# Squares that vanish on the high-spin state: the two half-filled orbitals of Co(CO)(OH)₂⁻, taken as a triplet

Co(CO)(OH)₂⁻, trigonal planar at the metal. Bond lengths in Å: C–O3 1.15. We keep 2 electrons in 2 localized ROHF/def2-SVP orbitals of the triplet, and freeze the other 58. Half filled in the mean field: 1 = dyz(Co), 2 = d(Co).

H = Σ h_pq E_pq + ½ Σ (pq|rs) (E_pq E_rs − δ_qr E_ps), where E_pq = a†_p↑ a_q↑ + a†_p↓ a_q↓. It is defined by these rounded integrals, in millihartree, with h_pq = h_qp and (pq|rs) = (qp|rs) = (rs|pq). Any others are zero.
h11 = −1155, h22 = −1122
(11|11) = 962, (11|22) = 867, (22|22) = 929
(12|12) = 39

Proved bounds are rounded outwards. Means, estimates and other approximate numbers below are rounded one at a time, so a list of them can miss its exact total in the last digit, and one that shows as zero may just be small.

The determinant |↑↑⟩, with every spin up, is the only one with its spin, so it is an exact eigenstate. Its energy is E₀ = −1155 − 1122 + 867 − 39 = −1449. Is it the lowest state of 2 electrons, and by how much? The aim is to decide that by writing H − E₀ as a sum of squares |A|² = A†A with nothing left over.

Diagonalizing in floating point finds no lower state, so try to prove that there is none.

## Which squares can appear

The squares must add up to zero in this state, so each A must annihilate it. Write E12 for E_pq with p = 1 and q = 2, n1 = E11 and T12 = E12 + E21. The state has no singlet pair to remove and no room to add one, so P_pp = a_p↓ a_p↑ and P_pq = a_q↓ a_p↑ + a_p↓ a_q↑ annihilate it, and so do their adjoints. No electron can move either, so E_pq − δ_pq annihilates it too. Operators that remove a triplet pair don't, so the repulsion of triplet pairs has to be disposed of in some other way. Between the pairs pq and rs it is (pr|qs) − (ps|qr), with the lower triangle
12: 828

## Cancelling the triplet repulsion

Each electron has one partner, so for any symmetric matrix λ we may subtract λ(1) + λ(2) from the repulsion of every pair if we add λ to h. With one triplet pair, half its repulsion on the diagonal of λ cancels it:
λ11 = 414, λ22 = 414

What remains is H − E₀ = Σ M_xy P_x†P_y + f. Between the pairs pq and rs, M is half of (pr|qs) + (ps|qr) for the shifted repulsion:
P11: 134
P22: 39, 101
P12: 0, 0, 39
The one-electron part f vanishes in the high-spin state. With its highest level taken as zero, it is
f = 33 − 33 n1

## Paying for the one-electron part

Let N_s = Σ |P_pp|² + ½ Σ_{p<q} |P_pq|² count the singlet pairs. It equals (2 − S(S + 1))/2 for total spin S, and so does the same sum for the adjoints. Call the margin of a matrix the largest γ for which its quadratic form is still a sum of squares after subtracting γ N_s. It is the lowest eigenvalue between normalized pairs, which we round down and check exactly. M has the margin 75.1, but f favours pairing the electrons in its lowest eigenvectors, and has to be paid for first.

The squares of the adjoints supply one-electron terms. For different p, q and r,
P_pp P_pp† − P_pp† P_pp = 1 − n_p
P_pq P_pq† − P_pq† P_pq = 2 − n_p − n_q
P_pq P_pp† − P_pp† P_pq = −E_pq
So look for a symmetric Q with Σ Q_xy (P_y P_x† − P_x† P_y) = f, up to a multiple of the fixed number of electrons. Then what remains is Σ Q_xy P_y P_x† + Σ (M − Q)_xy P_x†P_y. The simplest solution pays for each level with its own P_pp, and for each hop with the P_pp of the lower of its two orbitals:
Q(P11, P11) = 33
Q has the margin 0 and M − Q has 62, so H − E₀ ≥ 62 N_s.

There are more unknowns than equations, so the other pairs can share the load. A numerical search for the largest total margin reaches about 75.2 (computed, not proved), and its rounded Q is
Q(P11, P11) = 59, Q(P22, P22) = 26, Q(P11, P22) = 39
Q has the margin 0 and M − Q has 75, so H − E₀ ≥ 75 N_s.

## Result

So it is proved that the multiplet with S = 1 is the only ground state of this Hamiltonian, as Hund's first rule would suggest, with the energy −1449 exactly, and that every other spin lies above it by at least the amount in the table. Only these orbitals take part, and they were optimized for one spin, so this doesn't settle the molecule's own spin.
The last column comes from diagonalizing in floating point, and isn't part of the proof.

| S | N_s | lower bound on its energy minus E₀ | computed |
| --- | --- | --- | --- |
| 0 | 1 | 75 | 75.2 |

# The same method for the two half-filled orbitals of Co(CO)(OH)₂⁻ with its Co–C bond stretched to 2.70 Å, taken as a triplet

Co(CO)(OH)₂⁻, trigonal planar at the metal, with its Co–C bond stretched from 1.79 to 2.70 Å. Bond lengths in Å: C–O3 1.15. We keep 2 electrons in 2 localized ROHF/def2-SVP orbitals of the triplet, and freeze the other 58. Half filled in the mean field: 1 = d′(Co), 2 = d(Co).

H = Σ h_pq E_pq + ½ Σ (pq|rs) (E_pq E_rs − δ_qr E_ps), where E_pq = a†_p↑ a_q↑ + a†_p↓ a_q↓. It is defined by these rounded integrals, in millihartree, with h_pq = h_qp and (pq|rs) = (qp|rs) = (rs|pq). Any others are zero.
h11 = −1028, h22 = −1030
(11|11) = 926, (11|22) = 847, (22|22) = 927
(12|12) = 39

The determinant |↑↑⟩, with every spin up, is the only one with its spin, so it is an exact eigenstate. Its energy is E₀ = −1028 − 1030 + 847 − 39 = −1250. Is it the lowest state of 2 electrons, and by how much? The aim is to decide that by writing H − E₀ as a sum of squares |A|² = A†A with nothing left over.

Diagonalizing in floating point finds no lower state, so try to prove that there is none.

## Which squares can appear

The state has no singlet pair to remove and no room to add one, so P_pp = a_p↓ a_p↑ and P_pq = a_q↓ a_p↑ + a_p↓ a_q↑ annihilate it, and so do their adjoints. Operators that remove a triplet pair don't, so the repulsion of triplet pairs has to be disposed of in some other way. Between the pairs pq and rs it is (pr|qs) − (ps|qr), with the lower triangle
12: 808

## Cancelling the triplet repulsion

Each electron has one partner, so for any symmetric matrix λ we may subtract λ(1) + λ(2) from the repulsion of every pair if we add λ to h. With one triplet pair, half its repulsion on the diagonal of λ cancels it:
λ11 = 404, λ22 = 404

What remains is H − E₀ = Σ M_xy P_x†P_y + f. Between the pairs pq and rs, M is half of (pr|qs) + (ps|qr) for the shifted repulsion:
P11: 118
P22: 39, 119
P12: 0, 0, 39
The one-electron part f vanishes in the high-spin state. With its highest level taken as zero, it is
f = 2 − 2 n2

## Paying for the one-electron part

Let N_s = Σ |P_pp|² + ½ Σ_{p<q} |P_pq|² count the singlet pairs. It equals (2 − S(S + 1))/2 for total spin S, and so does the same sum for the adjoints. M has the margin 78, but f favours pairing the electrons in its lowest eigenvectors, and has to be paid for first.

The simplest solution pays for each level with its own P_pp, and for each hop with the P_pp of the lower of its two orbitals:
Q(P22, P22) = 2
Q has the margin 0 and M − Q has 78, so H − E₀ ≥ 78 N_s.

A numerical search for the largest total margin reaches about 78.0 (computed, not proved), and its rounded Q gains nothing over the simplest solution, so we keep the simplest one.

## Result

So it is proved that the multiplet with S = 1 is the only ground state of this Hamiltonian, as Hund's first rule would suggest, with the energy −1250 exactly, and that every other spin lies above it by at least the amount in the table. Only these orbitals take part, and they were optimized for one spin, so this doesn't settle the molecule's own spin.
The last column comes from diagonalizing in floating point, and isn't part of the proof.

| S | N_s | lower bound on its energy minus E₀ | computed |
| --- | --- | --- | --- |
| 0 | 1 | 78 | 78.0 |

# The same method for the three half-filled orbitals of VCl⁺ with its V–Cl bond stretched to 2.40 Å, taken as a quartet

VCl⁺, with its V–Cl bond stretched from 2.14 to 2.40 Å. It lies along z. We keep 3 electrons in 3 localized ROHF/def2-SVP orbitals of the quartet, and freeze the other 36. Half filled in the mean field: 1 = dz²(V), 2 = dxy(V), 3 = dx²−y²(V).

H = Σ h_pq E_pq + ½ Σ (pq|rs) (E_pq E_rs − δ_qr E_ps), where E_pq = a†_p↑ a_q↑ + a†_p↓ a_q↓. It is defined by these rounded integrals, in millihartree, with h_pq = h_qp and (pq|rs) = (qp|rs) = (rs|pq). Any others are zero.
h11 = −2086, h22 = −2126, h33 = −2126
(11|11) = 726, (11|22) = 674, (11|33) = 674, (22|22) = 748, (22|33) = 716, (33|33) = 748
(12|12) = 34, (13|13) = 34, (23|23) = 16

The determinant |↑↑↑⟩, with every spin up, is the only one with its spin, so it is an exact eigenstate. Its energy is E₀ = −2086 − 2126 − 2126 + 674 + 674 + 716 − 34 − 34 − 16 = −4358. Is it the lowest state of 3 electrons, and by how much? The aim is to decide that by writing H − E₀ as a sum of squares |A|² = A†A with nothing left over.

Diagonalizing in floating point finds no lower state, so try to prove that there is none.

## Which squares can appear

The state has no singlet pair to remove and no room to add one, so P_pp = a_p↓ a_p↑ and P_pq = a_q↓ a_p↑ + a_p↓ a_q↑ annihilate it, and so do their adjoints. Operators that remove a triplet pair don't, so the repulsion of triplet pairs has to be disposed of in some other way. Between the pairs pq and rs it is (pr|qs) − (ps|qr), with the lower triangle
12: 640
13: 0, 640
23: 0, 0, 700

## Cancelling the triplet repulsion

Each electron has two partners, so for any symmetric matrix λ we may subtract λ(1) + λ(2) from the repulsion of every pair if we add 2 λ to h. With three orbitals, λ has just as many elements as the triplet matrix, and cancels it exactly. The diagonal needs λ_pp + λ_qq = (pp|qq) − (pq|pq), and the rest λ_pq = (pq|rr) − (pr|rq), where r is the third orbital:
λ11 = 290, λ22 = 350, λ33 = 350

What remains is H − E₀ = Σ M_xy P_x†P_y + f. Between the pairs pq and rs, M is half of (pr|qs) + (ps|qr) for the shifted repulsion:
P11: 146
P22: 34, 48
P33: 34, 16, 48
P12: 0, 0, 0, 34
P13: 0, 0, 0, 0, 34
P23: 0, 0, 0, 0, 0, 16
The one-electron part f vanishes in the high-spin state. With its highest level taken as zero, it is
f = 80 − 80 n1

## Paying for the one-electron part

Let N_s = Σ |P_pp|² + ½ Σ_{p<q} |P_pq|² count the singlet pairs. It equals (3.75 − S(S + 1))/2 for total spin S, and so does the same sum for the adjoints. M has the margin 32, but f favours pairing the electrons in its lowest eigenvectors, and has to be paid for first.

For different p, q and r,
P_pp P_pp† − P_pp† P_pp = 1 − n_p
P_pq P_pq† − P_pq† P_pq = 2 − n_p − n_q
P_pq P_pp† − P_pp† P_pq = −E_pq
P_rq P_rp† − P_rp† P_rq = −E_pq
The simplest solution pays for each level with its own P_pp, and for each hop with the P_pp of the lower of its two orbitals:
Q(P11, P11) = 80
Q has the margin 0 and M − Q has 16.9, so H − E₀ ≥ 16.9 N_s.

A numerical search for the largest total margin reaches about 32.0 (computed, not proved), and its rounded Q is
Q(P11, P11) = 68, Q(P22, P22) = 1, Q(P33, P33) = 1, Q(P12, P12) = 13, Q(P13, P13) = 13, Q(P11, P22) = 7, Q(P11, P33) = 7, Q(P22, P33) = 1
Q has the margin 0 and M − Q has 30.9, so H − E₀ ≥ 30.9 N_s.

## Result

So it is proved that the multiplet with S = 3/2 is the only ground state of this Hamiltonian, as Hund's first rule would suggest, with the energy −4358 exactly, and that every other spin lies above it by at least the amount in the table. Only these orbitals take part, and they were optimized for one spin, so this doesn't settle the molecule's own spin.
The last column comes from diagonalizing in floating point, and isn't part of the proof.

| S | N_s | lower bound on its energy minus E₀ | computed |
| --- | --- | --- | --- |
| 1/2 | 1.5 | 46.35 | 66.0 |

# The same method for the three half-filled orbitals of VCl⁺ with its V–Cl bond stretched to 3.15 Å, taken as a quartet

VCl⁺, with its V–Cl bond stretched from 2.14 to 3.15 Å. It lies along z. We keep 3 electrons in 3 localized ROHF/def2-SVP orbitals of the quartet, and freeze the other 36. Half filled in the mean field: 1 = dz²(V), 2 = dxy(V), 3 = dx²−y²(V).

H = Σ h_pq E_pq + ½ Σ (pq|rs) (E_pq E_rs − δ_qr E_ps), where E_pq = a†_p↑ a_q↑ + a†_p↓ a_q↓. It is defined by these rounded integrals, in millihartree, with h_pq = h_qp and (pq|rs) = (qp|rs) = (rs|pq). Any others are zero.
h11 = −2184, h22 = −2192, h33 = −2192
(11|11) = 756, (11|22) = 690, (11|33) = 690, (22|22) = 754, (22|33) = 721, (33|33) = 754
(12|12) = 35, (13|13) = 35, (23|23) = 16

The determinant |↑↑↑⟩, with every spin up, is the only one with its spin, so it is an exact eigenstate. Its energy is E₀ = −2184 − 2192 − 2192 + 690 + 690 + 721 − 35 − 35 − 16 = −4553. Is it the lowest state of 3 electrons, and by how much? The aim is to decide that by writing H − E₀ as a sum of squares |A|² = A†A with nothing left over.

Diagonalizing in floating point finds no lower state, so try to prove that there is none.

## Which squares can appear

The state has no singlet pair to remove and no room to add one, so P_pp = a_p↓ a_p↑ and P_pq = a_q↓ a_p↑ + a_p↓ a_q↑ annihilate it, and so do their adjoints. Operators that remove a triplet pair don't, so the repulsion of triplet pairs has to be disposed of in some other way. Between the pairs pq and rs it is (pr|qs) − (ps|qr), with the lower triangle
12: 655
13: 0, 655
23: 0, 0, 705

## Cancelling the triplet repulsion

Each electron has two partners, so for any symmetric matrix λ we may subtract λ(1) + λ(2) from the repulsion of every pair if we add 2 λ to h. The diagonal needs λ_pp + λ_qq = (pp|qq) − (pq|pq), and the rest λ_pq = (pq|rr) − (pr|rq), where r is the third orbital:
λ11 = 302.5, λ22 = 352.5, λ33 = 352.5

What remains is H − E₀ = Σ M_xy P_x†P_y + f. Between the pairs pq and rs, M is half of (pr|qs) + (ps|qr) for the shifted repulsion:
P11: 151
P22: 35, 49
P33: 35, 16, 49
P12: 0, 0, 0, 35
P13: 0, 0, 0, 0, 35
P23: 0, 0, 0, 0, 0, 16
The one-electron part f vanishes in the high-spin state. With its highest level taken as zero, it is
f = 92 − 92 n1

## Paying for the one-electron part

Let N_s = Σ |P_pp|² + ½ Σ_{p<q} |P_pq|² count the singlet pairs. It equals (3.75 − S(S + 1))/2 for total spin S, and so does the same sum for the adjoints. M has the margin 32, but f favours pairing the electrons in its lowest eigenvectors, and has to be paid for first.

The simplest solution pays for each level with its own P_pp, and for each hop with the P_pp of the lower of its two orbitals:
Q(P11, P11) = 92
Q has the margin 0 and M − Q has 12.4, so H − E₀ ≥ 12.4 N_s.

A numerical search for the largest total margin reaches about 32.0 (computed, not proved), and its rounded Q is
Q(P11, P11) = 74, Q(P22, P22) = 1, Q(P33, P33) = 1, Q(P12, P12) = 19, Q(P13, P13) = 19, Q(P11, P22) = 9, Q(P11, P33) = 9, Q(P22, P33) = 1
Q has the margin −0.2 and M − Q has 32, so H − E₀ ≥ 31.8 N_s.

## Result

So it is proved that the multiplet with S = 3/2 is the only ground state of this Hamiltonian, as Hund's first rule would suggest, with the energy −4553 exactly, and that every other spin lies above it by at least the amount in the table. Only these orbitals take part, and they were optimized for one spin, so this doesn't settle the molecule's own spin.
The last column comes from diagonalizing in floating point, and isn't part of the proof.

| S | N_s | lower bound on its energy minus E₀ | computed |
| --- | --- | --- | --- |
| 1/2 | 1.5 | 47.7 | 67.0 |